Quantum Max Cut on a graph with 11 vertices and 19 edges

On 11 qubits, hᵢⱼ = (1 − SWAPᵢⱼ)/2 projects on a singlet. Bound the top eigenvalue λ of Σ hᵢⱼ over the 19 edges 1–2, 1–4, 2–3, 3–4, 3–10, 4–5, 5–6, 5–7, 5–9, 6–7, 6–9, 7–8, 7–9, 8–9, 8–10, 8–11, 9–10, 9–11, 10–11.

Bounds are rounded outwards (lower ones down, upper ones up). Percentages come from the printed bounds, and the share of λ that the matching achieves is rounded down.

Any state's score bounds λ from below. A maximum cut, {1,3,5,6,8,11} | {2,4,7,9,10}, misses 5–6, 7–9, 8–11, 9–10, and scores 15/2 as a product state. Singlets on the matching 1–4, 3–10, 5–9, 6–7, 8–11 leave 1/4 on the other edges, and score 5 + 14/4 = 8.5.

From above, a star of d edges has Σh ≤ (d+1)/2, so the positive parts of 2⟨h⟩ − 1 form a fractional matching. Its dual, yᵢ + yⱼ ≥ 1 with y = 1/2 on every vertex, gives λ ≤ (19 + 5.5)/2 = 12.25.

Squares of Hermitian operators are nonnegative, and expand by h² = h and {hᵢⱼ, hᵢₖ} = (hᵢⱼ + hᵢₖ − hⱼₖ)/2. Images are under (1 2)(3 4)(5 10)(6 11)(7 8).
  (4 − 3h₁,₂ − 2h₁,₄)² = 16 − 12h₁,₂ − 9h₁,₄ − 3h₂,₄, weight 40, 2 images
  (8 − 4h₁,₄ − 3h₃,₄ − 5h₄,₅)² = 64 − 32h₁,₄ − 25.5h₃,₄ − 37.5h₄,₅ − 6h₁,₃ − 10h₁,₅ − 7.5h₃,₅, weight 19, 2 images
  (6 − 3h₅,₆ − 4(h₆,₇ + h₆,₉))² = 36 − 15h₅,₆ − 18(h₆,₇ + h₆,₉) − 6(h₅,₇ + h₅,₉) − 8h₇,₉, weight 11, 2 images
  (8 − 4(h₅,₇ + h₇,₉) − 5h₆,₇ − 3h₇,₈)² = 64 − 24(h₅,₇ + h₇,₉) − 27.5h₆,₇ − 19.5h₇,₈ − 10(h₅,₆ + h₆,₉) − 6(h₅,₈ + h₈,₉) − 8h₅,₉ − 7.5h₆,₈, weight 24, 2 images
  (9 − 3(h₅,₉ + h₉,₁₀) − 4(h₆,₉ + h₉,₁₁) − (h₇,₉ + h₈,₉))² ≤ 81 − 25.5(h₅,₉ + h₉,₁₀) − 32(h₆,₉ + h₉,₁₁) − 9.5(h₇,₉ + h₈,₉) − 6(h₅,₆ + h₁₀,₁₁) − 1.5(h₅,₇ + h₈,₁₀) − 2(h₆,₇ + h₈,₁₁) − 0.5h₇,₈ (non-edges dropped), weight 7
  (8 − 3h₃,₁₀ − 4(h₈,₁₀ + h₉,₁₀ + h₁₀,₁₁))² = 64 − 21h₃,₁₀ − 26(h₈,₁₀ + h₉,₁₀ + h₁₀,₁₁) − 6(h₃,₈ + h₃,₉ + h₃,₁₁) − 8(h₈,₉ + h₈,₁₁ + h₉,₁₁), weight 12, 2 images
  (3 − 2(h₅,₆ + h₅,₉ + h₆,₉))² = 9 − 6(h₅,₆ + h₅,₉ + h₆,₉), weight 35, 2 images
The weighted sum is ≥ 0, with constant 2×40×16 + 2×19×64 + 2×11×36 + 2×24×64 + 7×81 + 2×12×64 + 2×35×9 = 10309. Dropping non-edges, each coefficient of −h should reach 968:
  1–2: 2×40×12 = 960, short by 8
  1–4, 2–3: 40×9 + 19×32 = 968
  3–4: 2×19×25.5 = 969
  3–10, 4–5: 19×37.5 + 12×21 = 964.5, short by 3.5 each
  5–6, 10–11: 11×15 + 24×10 + 7×6 + 12×26 + 35×6 = 969
  5–7, 8–10: 11×6 + 24×24 + 7×1.5 + 12×26 = 964.5, short by 3.5 each
  5–9, 9–10: 11×6 + 24×8 + 7×25.5 + 12×26 + 35×6 = 958.5, short by 9.5 each
  6–7, 8–11: 11×18 + 24×27.5 + 7×2 + 12×8 = 968
  6–9, 9–11: 11×18 + 24×10 + 7×32 + 12×8 + 35×6 = 968
  7–8: 2×24×19.5 + 7×0.5 = 939.5, short by 28.5
  7–9, 8–9: 11×8 + 24×24 + 24×6 + 7×9.5 + 12×8 = 970.5
Since h ≤ 1, λ ≤ (10309 + 69.5)/968 < 10.7216.

Diagonalization certifies 9.83513 ≤ λ ≤ 9.83514. Measured from the lower end, the stars are 25% off and these squares 9.0%. At level k of a hierarchy, a semidefinite program finds the best sum of squares of degree-k polynomials in Paulis or swaps:
  Pauli level 1 (30 moments): λ ≤ 13.0001, 32% off
  swap level 1 (540 moments, 0.3 s): λ ≤ 10.1179, 2.9% off
  Pauli level 2 (540 moments, 0.6 s): λ ≤ 9.9641, 1.3% off
  swap level 1 plus products of two edges (2298 moments, 10 s): λ ≤ 9.83575, 0.0063% off

Uncertified ⟨h⟩ at swap level 1 (in brackets, the top eigenstate), for one edge of each symmetry class: 0.80 (0.80) on 1–2, 0.64 (0.64) on 1–4, 0.60 (0.62) on 3–4, 0.67 (0.64) on 3–10, 0.46 (0.40) on 5–6, 0.49 (0.55) on 5–7, 0.37 (0.31) on 5–9, 0.51 (0.35) on 6–7, 0.60 (0.64) on 6–9, 0.73 (0.74) on 7–8, 0.24 (0.30) on 7–9. The relaxation puts 17.750 on the 55 pairs within {1…11}, where a total spin ≥ 1/2 allows (11 − 1)(11 + 3)/8 = 17.5. That constraint alone gives 10.0478, closing 25% of the gap.

Total spin 11/2 scores 0. For each lower total spin S, the top eigenvalue, and its bound from swap level 1 with ⟨hS²⟩ = S(S+1)⟨h⟩ imposed:
  S = 9/2, irrep [10,1], dimension 11 − 1 = 10: x/2 ≈ 3.541, where x⁴ − 15x³ + 72x² − 119x + 44 = 0; bound 3.542
  S = 7/2, irrep [9,2], dimension 55 − 11 = 44: 5.972; bound 6.104
  S = 5/2, irrep [8,3], dimension 165 − 55 = 110: 7.794; bound 8.076
  S = 3/2, irrep [7,4], dimension 330 − 165 = 165: 9.128; bound 9.378
  S = 1/2, irrep [6,5], dimension 462 − 330 = 132: 9.835; bound 10.048
Only S = 1/2 has a bound reaching λ.

By the printed squares alone, the matching achieves 8.5/10.7216 ≥ 79.2% of λ.